Enclosing the natural occupation numbers of N,N-dimethylformamide

N,N-Dimethylformamide, C₃H₇NO, has the SMILES CN(C)C=O, whose order numbers its heavy atoms. The conformer taken has these (x, y, z) in Å and their images under x → −x: C1 (0, −0.03, 1.38), N2 (0, 0.14, −0.07), C3 (0, −1.05, −0.89), C4 (0, 1.40, −0.61), O5 (0, 2.45, 0.02), H on C1 (−0.89, −0.58, 1.70), H on C1 (0, 0.96, 1.83), H on C3 (−0.89, −1.66, −0.70), H on C3 (0, −0.76, −1.95), H on C4 (0, 1.37, −1.71). Ĥ is the Coulomb Hamiltonian of 26 electrons (14 more are frozen) in 15 orbitals: 8a′² 9a′² 10a′² 11a′² 1a″² 12a′² 13a′² 2a″² 14a′² 15a′² 3a″² 16a′² 4a″² of Hartree–Fock (RHF) in cc-pVDZ, and the lowest 2 of the 12 virtual combinations closest to the STO-3G space. Its rounded integrals define a finite-basis problem, not the continuum one. Energies are in mEh, with totals counted from E(RHF) = −247.008 Eh. The Fock levels are 8a′ −983 (33% on H), 9a′ −945 (25% on H), 10a′ −779 (33% on H), 11a′ −698, 1a″ −654, 12a′ −648 (42% on O5), 13a′ −579 (32% on O5), 2a″ −565 (46% on H), 14a′ −562 (37% on H), 15a′ −537 (37% on H), 3a″ −523 (44% on O5), 16a′ −421 (76% on O5), 4a″ −370 (54% on N2), 5a″ 282 (62% on C4) and 17a′ 522 (35% on C1). Percentages are uncertified weights of orbitals on atoms (all H together) and, below, of vectors in excitations i → a of the RHF determinant (only the largest are listed).

ψ is the lowest of 2150 ¹A′ states (in Cs), and n₁ ≥ … ≥ n₁₅ are the eigenvalues of its spin-summed one-electron density matrix. Given sharp floors L under its energy and β under the next level, bound them from the energies E and occupations of trial states φ: Ritz vectors in the Hartree–Fock determinant's Krylov spaces. Bounds are rounded outwards. Widths are taken from the printed bounds; other table entries, intermediate steps and diagnostics use unrounded values.

As an exception, sums of occupations come from their rounded bounds. The margin (±) from Weyl's inequality is rounded up.

The second ¹A′ level (88% 4a″ → 5a″), rounded down, is β = 354. A verified Cholesky factorization of Ĥ − β plus a rank-one term proves that only ψ lies below it (this step needs the whole matrix, and is not timed below). A converged Temple bound gives L ≈ −30.168. By Eckart, the angle between φ and ψ has sin²θ ≤ (E − L)/(β − L). Half of any orbital's occupation is a probability, sin²α, and no measurement separates two states by more than their angle, so α moves by at most θ. By min–max this holds for each n_k.

Krylov 2 lies 3.7249 above L, so θ ≤ arcsin √(3.7249/384.168) ≈ 0.09863. Its n₁₄ = 0.0253 has α = 0.1126, so ψ's lies between 2 sin²(0.1126 − θ) and 2 sin²(0.1126 + θ), in [0.0003, 0.0880]. Its n₁₃ = 1.9826 has α = 1.4773, so ψ's lies between 2 sin²(1.4773 − θ) and 2, in [1.927, 2]. Weyl's inequality with the trace distance gives only n₁₄ = 0.0253 ± 0.197, which does not even prove it positive. The last column divides by the uncertified true n₁₄ = 0.0439.
φ | dimension | ms to find φ | E − L | θ ≤ | true θ (uncertified) | n₁₃ of φ | of ψ | n₁₄ of φ | of ψ | width/n₁₄
RHF | 1 | <0.1 | 30.2 | 0.285 | 0.17 | 2 | [1.842, 2] | 0 | [0, 0.158] | 3.6
Krylov 2 | 2 | 5 | 3.72 | 0.0987 | 0.067 | 1.9826 | [1.927, 2] | 0.0253 | [0.0003, 0.0880] | 2.0
Krylov 4 | 4 | 8 | 0.375 | 0.0313 | 0.024 | 1.9658 | [1.947, 1.981] | 0.0425 | [0.026, 0.063] | 0.84
Krylov 6 | 6 | 11 | 0.0327 | 0.00924 | 0.0059 | 1.9637 | [1.9585, 1.9685] | 0.0440 | [0.038, 0.050] | 0.27
Krylov 8 | 8 | 15 | 0.00278 | 0.00269 | 0.0023 | 1.9640 | [1.9625, 1.9655] | 0.0438 | [0.0422, 0.0455] | 0.075
Krylov 12 | 12 | 21 | 5.31×10⁻⁵ | 0.000372 | 0.00025 | 1.9639 | [1.96367, 1.96408] | 0.0439 | [0.04367, 0.04412] | 0.010

With Krylov 12's θ ≤ 0.000372, the largest occupations are:
occupation | φ's natural orbital | in φ | α | in ψ
n₁ | 33% 14a′ | 1.99998 | 1.56752 | [1.999973, 1.999984]
n₂ | 89% 2a″ | 1.99997 | 1.56682 | [1.999962, 1.999975]
n₃ | 47% 15a′ | 1.99994 | 1.56555 | [1.999936, 1.999953]
n₄ | 71% 8a′ | 1.99991 | 1.56421 | [1.999903, 1.999923]
n₅ | 66% 1a″ | 1.99990 | 1.56364 | [1.999886, 1.999908]
n₆ | 34% 13a′ | 1.99978 | 1.56024 | [1.999760, 1.999793]
n₇ | 30% 10a′ | 1.99969 | 1.55827 | [1.999667, 1.999705]
n₈ | 37% 11a′ | 1.99924 | 1.55128 | [1.999208, 1.999268]
n₉ | 42% 16a′ | 1.99880 | 1.54630 | [1.998763, 1.998837]
n₁₀ | 37% 10a′ | 1.99797 | 1.53896 | [1.997926, 1.998022]
n₁₁ | 27% 10a′ | 1.99571 | 1.52446 | [1.99564, 1.99578]

The weak occupations, from n₁₄ on and including those not shown, add up to [0.05183, 0.05248], while 26 less the others gives [0.0516, 0.0528]. Between 0.02 and 1.98, a common rule for choosing active orbitals, lie n₁₃ to n₁₄, and provably no others. Lowering L by 0.1 would widen n₁₄ to [0.034, 0.054], by 1 to [0.019, 0.079] and by 10 to [0, 0.185].

Varying N2–C3 (moving its two sides rigidly), with new orbitals, Krylov 12 gives:
N2–C3 | E − L | β − L | θ ≤ | n₁₃ of φ | of ψ | n₁₄ of φ | of ψ
1.30 Å | 5.01×10⁻⁵ | 382 | 0.000363 | 1.9629 (3a″) | [1.96272, 1.96312] | 0.0442 (5a″) | [0.04400, 0.04444]
1.45 Å | 5.31×10⁻⁵ | 384 | 0.000372 | 1.9639 (3a″) | [1.96367, 1.96408] | 0.0439 (5a″) | [0.04367, 0.04412]
1.70 Å | 4.31×10⁻⁵ | 365 | 0.000344 | 1.9646 (3a″) | [1.96437, 1.96474] | 0.0448 (5a″) | [0.04459, 0.04500]
2.00 Å | 0.000801 | 257 | 0.00177 | 1.9315 (15a′) | [1.9302, 1.9328] | 0.0751 (17a′) | [0.0737, 0.0765]
2.30 Å | 0.00674 | 177 | 0.00617 | 1.8699 (15a′) | [1.863, 1.876] | 0.1394 (17a′) | [0.133, 0.146]